Temple and Schur bounds for Cu₃Mn as an open chain of 4

Sites 1, 3, 4 are Cu²⁺ (s = 1/2); site 2 is Mn²⁺ (s = 5/2). H = Σ J Sᵢ·Sⱼ over 3 bonds (model values, cm⁻¹):
J = 20 on 3–4
J = 9 on 1–2, 2–3
Bound E(S), the lowest energy of total spin S, and find the ground state's spin.

Bounds are rounded outwards (lower ones down, upper ones up), and the terms of Schur's sum are rounded up. Errors and differences come from the printed numbers.

With S(…) summing spins, H is H₀ = 9 S₁·S₂ + 9 S(1,2,4)·S₃ plus V = −9 S₁·S₃ + 11 S₃·S₄. If S(1,2) and S(1,2,4) have spins a and b, H₀ has Kambe's levels ε = 4.5 a(a+1) − 4.5 b(b+1) + 4.5 S(S+1) − 46.125. Piece by piece,
  −9 S₁·S₃ ≥ −9×(1/2)×(1/2) = −2.25
  11 S₃·S₄ ≥ −11×(1/2)×(1/2 + 1) = −8.25
So V ≥ −2.25 − 8.25 = −10.5.

By Weyl, a sector's nth level is at least its nth ε − 10.5; ρ is this bound for n = 2. Its first Kambe state has ⟨H⟩ = η ≥ E, where each bond of V adds J × projection factors × the dot product of the groups it joins. V's squared elements w to other states follow from 6j symbols, and only nonzero ones are listed. Temple gives E ≥ η − Σw/(ρ − η) if η < ρ. The Schur complement gives E ≥ L if L < ρ and Σ w/(ε − 10.5 − L) ≤ η − L.

S = 2, 3 multiplets: (a, b) = (2, 5/2) at ε = −31.5, (2, 3/2) at −9, (3, 5/2) at −4.5.
  η = −31.5 − 9×(−2/15)×(−7/4) + 11×(1/5)×(−7/4) = −37.45, and ρ = −19.5.
  To (2, 3/2) at −9: w = (−9 + 6×11)²×1/150 = 21.66
  To (3, 5/2) at −4.5: w = 9²×7/720 = 0.7875
  Temple: E ≥ −37.45 − 22.4475/17.95 ≥ −38.701.
  Schur: L = −38.617 works, as 21.66/19.117 + 0.7875/23.617 ≤ 1.1331 + 0.0334 = 1.1665 ≤ 1.167.

S = 1, 1 multiplet: (a, b) = (2, 3/2) at ε = −27.
  η = −27 − 9×(−1/5)×(−5/4) + 11×(−1/5)×(−5/4) = −26.5, which is E.

Diagonalization certifies −38.2626 ≤ E(2) ≤ −38.2625. Errors from that upper end, relative to η − E ≈ −37.45 + 38.2625 = 0.8125, with Schur and Ritz keeping the lowest Kambe states exactly:
  Weyl: ≥ −42 (460%)
  Temple: ≥ −38.701 (54%)
  1 state: ≥ −38.617 (44%), ≤ −37.45 (100%)
  2 states: ≥ −38.308 (5.6%), ≤ −38.199 (7.8%)
Second-order perturbation theory, −37.45 − 21.66/22.5 − 0.7875/27 ≈ −38.442, is too low by 22% of η − E.

For other spins Weyl gives E(3) ≥ −19.5 from (3, 7/2), E(4) ≥ 16.5 from (3, 7/2). So S = 2 is lowest, by between −26.5 + 38.2625 = 11.7625 and −26.5 + 38.2626 = 11.7626 cm⁻¹.